Two-electron density-matrix bounds for 1,4-diazabutadiene (HNCHCHNH), (14e, 12o)

The model geometry is planar C2h, with these bond lengths in Å: C1–N1, C2–N2 1.26; C1–C2 1.48; N1–H1, N2–H4 1.02; C1–H2, C2–H3 1.09. Angles: N1–C1–C2 127°, H2–C1–C2 116°, H1–N1–C1 115°. Dihedrals: N1–C1–C2–N2 180°, H1–N1–C1–C2 0°. H is the Coulomb Hamiltonian of 14 electrons in the 12 natural orbitals of a ¹Ag CASSCF/cc-pVDZ solution, with 8 inner orbitals (4 ag, 4 bu) kept full. This finite model is defined by its integrals in double precision, and its lower bounds say nothing about the continuum.

Orbitals (C2h labels; main atomic weights):
1 (ag): σ(C1–C2); C 2p 52%, C 2s 43%
2 (bu): σ(C–N); N 2p 64%, C 2p 22%
3 (ag): σ(C–N); N 2p 70%, C 2p 24%
4 (ag): σ(N–H); N 2p 52%, H1/H4 1s 38%
5 (bu): σ(N–H); N 2p 53%, H1/H4 1s 37%
6 (au): π(C–N, C–C); C 2p 58%, N 2p 42%
7 (bg): π(C–N); N 2p 67%, C 2p 32%
8 (au): π*(C–N); N 2p 57%, C 2p 42%
9 (bg): π*(C–N, C–C); C 2p 65%, N 2p 32%
10 (bu): σ*(N–H); H1/H4 1s 37%, N 2p 20%, N 2s 18%
11 (ag): σ*(N–H); H1/H4 1s 55%, N 2p 27%
12 (bu): σ*(C–N, C–C, N–H); N 2p 34%, C 2s 25%, H1/H4 1s 21%

The determinant Φ with occupations |222222200000⟩ lies at −186.9309 hartree. E is H's lowest singlet eigenvalue, in millihartree (mEh) from there, and −E will be called the correlation energy. How closely does each positivity condition bound E, and what does it forbid?

Energy bounds are rounded outwards (lower ones down, upper ones up). The gaps and percentages that follow come from the printed numbers, and are rounded down where marked ≥.

⟨H⟩ is linear in the one- and two-electron density matrices (the moments), so its minimum under conditions that every state obeys is a lower bound, here certified in interval arithmetic. The minimizing moments are called the optimum. With annihilators a, occupations n = a†a and their total N, ⟨B†B⟩ ≥ 0 for any linear combination B of monomials aa (D), a†a† (Q) or a†a (G). For aaa (T1) or a†aa (T2), the three-electron terms cancel in ⟨B†B + BB†⟩ ≥ 0. The moments are spin-invariant, and obey the sum rules ⟨X(N − 14)⟩ = ⟨XS_z⟩ = 0 for X = 1 or a†a. So the 14 electrons form 28 singlet and 63 triplet pairs, and the 10 holes 15 and 30. The 1,446 distinct moments fill blocks of these sizes.
operators | Ag | Bg | Au | Bu
D, Q, spin 0 | 26 | 16 | 16 | 20
D, Q, spin 1 | 14 | 16 | 16 | 20
G, spin 0 | 40 | 32 | 32 | 40
G, spin 1 | 40 | 32 | 32 | 40
T1, spin 1/2 | 148 | 138 | 138 | 148
T1, spin 3/2 | 52 | 58 | 58 | 52
T2, spin 1/2 | 448 | 416 | 416 | 448
T2, spin 3/2 | 200 | 196 | 196 | 200

H couples Φ by V = 150 mEh to a function with occupations |222221111000⟩ that lies Δ = 1226 above it, so those two alone reach about Δ/2 − √(V² + Δ²/4) = −18. Full CI (42,756 ¹Ag functions) gives a state Ψ with the leading weights |222222200000⟩ 0.898, |222221111000⟩ 0.026, |222222020000⟩ 0.020, |222220220000⟩ 0.0071, |222112200110⟩ 0.0058, |222222002000⟩ 0.0038 and occupations 1.997, 1.991, 1.990, 1.979, 1.978, 1.942, 1.911, 0.098, 0.052, 0.022, 0.022, 0.019. Ψ proves E ≤ −148.747 and is numerically exact, so a lower bound's gap to that is its own slack. Among cheaper upper bounds, CISD (182 functions) gives −137.5, CISDT (1,389 functions) gives −138.5 and CISDTQ (6,322 functions) gives −148.38.

In the ladder, Pauli caps each spin orbital at one electron. An eigenvalue is the least value of a condition's mean square over B with coefficients of norm 1, and the last column has those below −10⁻⁵ of the next two conditions, at each optimum.
conditions | E ≥ | gap | gap over −E | seconds | eigenvalues
D | −19803 | 19654.253 | 13213% | 0.9 | Q −6.0, G −42
D+Pauli | −14806 | 14657.253 | 9854% | 0.9 | Q −1.0, G −12
DQ | −3193 | 3044.253 | 2047% | 1 | G −3.6, T1 −0.50
DG | −181.4 | 32.653 | 22% | 1.3 | Q −0.034, T1 −0.033
DQG | −169.0 | 20.253 | 14% | 1.6 | T1 −0.0069, T2 −0.012
DQG+T1 | −159.80 | 11.053 | 7.4% | 4.3 | T2 −0.0076
DQG+T2 | −149.341 | 0.594 | 0.40% | 41 | –
DQG+T1+T2 | −149.341 | 0.594 | 0.40% | 46 | –

D alone lets orbital 4 [σ(N–H)] hold 4.09 electrons, and Pauli closes 25% of the D gap.

The D+Pauli optimum violates Q, for example on orbital 2 [σ(C–N)]. For B = a†₂↑a†₂↓, B†B = (1−n₂↑)(1−n₂↓) = 1 − n₂↑ − n₂↓ + n₂↑n₂↓ has the mean 0.001 in Ψ, but −0.954 in that optimum. In all, Q closes 79% of the D+Pauli gap. Imposing this inequality alone gains next to nothing.

The DQ optimum violates G, for example on orbitals 8 [π*(C–N)] and 9 [π*(C–N, C–C)]. For B = a†₉↑a₈↑, B†B = n₈↑(1−n₉↑) = n₈↑ − n₈↑n₉↑ has the mean 0.047 in Ψ, but −0.684 in that optimum. In all, G closes 99.3% of the DQ gap. Imposing this inequality alone gains next to nothing. All of G on these 2 orbitals gives E ≥ −3189, or 0.1% of the gain from G.

The DG optimum violates Q, for example on orbitals 5 [σ(N–H)], 7 [π(C–N)] and 8 [π*(C–N)]. Take B₁ = a†₈↑a†₈↓, B₂ = a†₇↑a†₇↓ and B₃ = a†₅↑a†₅↓.
rounded mean of | Ψ | DG
B₁†B₁ = (1−n₈↑)(1−n₈↓) = 1 − n₈↑ − n₈↓ + n₈↑n₈↓ | 0.932 | 0.922
B₂†B₂ = (1−n₇↑)(1−n₇↓) = 1 − n₇↑ − n₇↓ + n₇↑n₇↓ | 0.025 | 0.031
B₃†B₃ = (1−n₅↑)(1−n₅↓) = 1 − n₅↑ − n₅↓ + n₅↑n₅↓ | 0.004 | 0.005
B₁†B₂ = a₈↓a₈↑a†₇↑a†₇↓ = a†₇↑a†₇↓a₈↓a₈↑ | −0.138 | −0.164
B₁†B₃ = a₈↓a₈↑a†₅↑a†₅↓ = a†₅↑a†₅↓a₈↓a₈↑ | −0.006 | −0.038
B₂†B₃ = a₇↓a₇↑a†₅↑a†₅↓ = a†₅↑a†₅↓a₇↓a₇↑ | 0.001 | −0.008
For B = B₁ + 4B₂ + 4B₃, the last column gives ⟨B†B⟩ = 0.922 + 16×0.031 + 16×0.005 − 8×0.164 − 8×0.038 − 32×0.008 = −0.374, against 0.276 in Ψ. In all, Q closes 38% of the DG gap. Imposing this 3×3 block alone gains next to nothing. All of Q on these 3 orbitals gains next to nothing.

The DQG optimum violates T1, for example on orbitals 6 [π(C–N, C–C)], 8 [π*(C–N)] and 9 [π*(C–N, C–C)]. For B = a₉↑a₈↑a₆↑ (braces are anticommutators), {B†, B} = n₆↑n₈↑n₉↑ + (1−n₆↑)(1−n₈↑)(1−n₉↑) = 1 − n₆↑ − n₈↑ − n₉↑ + n₆↑n₈↑ + n₆↑n₉↑ + n₈↑n₉↑ has the mean 0.0005 in Ψ, but −0.0017 in that optimum. In all, T1 closes 45% of the DQG gap. Imposing this inequality alone gains next to nothing. All of T1 on these 3 orbitals gains next to nothing.

The DQG optimum violates T2, for example on orbitals 6 [π(C–N, C–C)], 7 [π(C–N)], 8 [π*(C–N)] and 9 [π*(C–N, C–C)]. Take B₁ = a†₈↓a₉↑a₇↑ and B₂ = a†₉↓a₉↑a₆↑.
rounded mean of | Ψ | DQG
{B₁†, B₁} = n₇↑(1−n₈↓)n₉↑ + (1−n₇↑)n₈↓(1−n₉↑) = n₈↓ − n₇↑n₈↓ + n₇↑n₉↑ − n₈↓n₉↑ | 0.0261 | 0.0328
{B₂†, B₂} = n₆↑n₉↑(1−n₉↓) + (1−n₆↑)(1−n₉↑)n₉↓ | 0.0180 | 0.0130
{B₁†, B₂} = −[n₉↑ + (1−n₉↑)]a†₇↑a†₉↓a₈↓a₆↑ = −a†₇↑a†₉↓a₈↓a₆↑ | −0.0182 | −0.0234
In the last column the cross term's size exceeds the Cauchy–Schwarz limit √(0.0328×0.0130) = 0.0206. For B = B₁ + 2B₂, ⟨B†B + BB†⟩ = 0.0328 + 4×0.0130 − 4×0.0234 = −0.0088, against 0.0253 in Ψ. In all, T2 closes 97% of the DQG gap. Imposing this 2×2 block alone gains next to nothing. All of T2 on these 4 orbitals gives E ≥ −168.37, or 3.2% of the gain from T2.

The DQG+T1 optimum violates T2, for example on orbitals 1 [σ(C1–C2)] and 8 [π*(C–N)]. For B = a†₁↓a₈↑a₁↑, {B†, B} = n₁↑(1−n₁↓)n₈↑ + (1−n₁↑)n₁↓(1−n₈↑) = n₁↓ − n₁↑n₁↓ + n₁↑n₈↑ − n₁↓n₈↑ has the mean 0.0003 in Ψ, but −0.0003 in that optimum. In all, T2 closes 95% of the DQG+T1 gap. Imposing this inequality alone gains next to nothing. All of T2 on these 2 orbitals gains next to nothing.

The optima's moments, here and above, are uncertified. In this selection, n with no arrow counts both spins, and S is an orbital's spin.
rounded mean of | Ψ | DQG+T1+T2 | DQG+T1 | DQG | DQ
n₁ | 1.997 | 1.997 | 1.995 | 1.995 | 1.811
n₂ | 1.991 | 1.991 | 1.987 | 1.984 | 1.000
n₃ | 1.990 | 1.990 | 1.986 | 1.983 | 1.001
n₄ | 1.979 | 1.978 | 1.976 | 1.975 | 1.000
n₅ | 1.978 | 1.978 | 1.975 | 1.974 | 1.000
n₆ | 1.942 | 1.941 | 1.939 | 1.937 | 1.521
n₇ | 1.911 | 1.910 | 1.905 | 1.897 | 1.341
n₈ | 0.098 | 0.098 | 0.113 | 0.129 | 1.131
n₉ | 0.052 | 0.052 | 0.056 | 0.056 | 1.194
n₁₀ | 0.022 | 0.022 | 0.025 | 0.025 | 1.000
n₁₁ | 0.022 | 0.022 | 0.024 | 0.025 | 1.000
n₁₂ | 0.019 | 0.020 | 0.020 | 0.021 | 1.000
a†₈↑a†₈↓a₇↓a₇↑ | −0.138 | −0.139 | −0.144 | −0.164 | 0.349
a†₈↑a†₈↓a₆↓a₆↑ | −0.085 | −0.085 | −0.079 | −0.077 | −0.399
a†₉↑a†₉↓a₆↓a₆↑ | −0.065 | −0.066 | −0.079 | −0.094 | 0.364
S₈·S₉ | −0.020 | −0.019 | −0.019 | −0.018 | 0.796
S₆·S₇ | −0.019 | −0.019 | −0.018 | −0.016 | 0.154

So −149.341 ≤ E ≤ −148.747. CISD provably holds at least 137.5/169.0 ≥ 81.3% of the correlation energy by DQG, and 137.5/149.341 ≥ 92.0% by DQG+T1+T2.